A Delsarte–Yudin test of the harmonic frame {0, 1, 3} modulo 7 as a ground state of 1/(r² + 1)² on ℂP²

N = 7 pure states of a system with 3 levels act as classical particles. Unit vectors x and y have the distance r = √(1 − |⟨x,y⟩|²). The energy E sums 1/(r² + 1)² over all 21 pairs, and E₀ is its minimum. The candidate is the states with amplitudes ω^(ja)/√3, where ω = exp(2πi/7), a runs over 0, 1, 3, and j = 0, …, 6.

Bounds are rounded outwards (lower ones down, upper ones up).

Among the a, the differences 1, 2, …, 3 modulo 7 occur 1, 1, 1 times. So |Σ ω^(ja)|² = 2, 2, 2 for j = 1, …, 3, and dividing by 9 gives the squared overlaps.

With t = |⟨x,y⟩|², a pair has f(t) = 1/(2 − t)². The zonal polynomials of ℂP² are P₁ = (3t − 1)/2, P₂ = (10t² − 8t + 1)/3, P₃ = (35t³ − 45t² + 15t − 1)/4, … Decimals are calculated from unrounded values, and then rounded.
t | partners n | f | P₁ | P₂ | P₃
2/9 | 6 | 81/256 | −1/6 | −23/243 | 361/2916
So E/N = ½ Σ n f = 243/256. The candidate's structure factors S_k = 1 + Σ n P_k are S₁ = 0, S₂ = 35/81, S₃ = 847/486, so it's a 1-design. Any configuration's S_k are sums of squares, and for h = Σ c_k P_k,
2E/N = 7c₀ − h(1) + Σ n (f − h) + Σ_(k≥1) c_k S_k.
A bound needs h ≤ f and c₁, c₂, … ≥ 0.

Equality needs h to touch f at the candidate's value of t, tangentially. That takes degree 1, which the design's strength covers. At t = 2/9, f = 81/256 and f′ = 729/2048, so the tangent is h = 729/2048 + (243/1024) P₁. The slack f − h = (81/2048)(t − 2/9)²(26 − 9t)/(2 − t)² is nonnegative on [0, 1).

Hence E₀/N ≥ (7c₀ − h(1))/2 = (7 × 729/2048 − 1215/2048)/2. Both slack sums vanish exactly on the candidate, so it is a ground state, and 0.949218 ≤ E₀/N ≤ 0.949219. Newton's products have no negative coefficient on P₁, P₂, …, so the proof works for every f with nonnegative derivatives: the candidate is universally optimal in Cohn and Kumar's sense.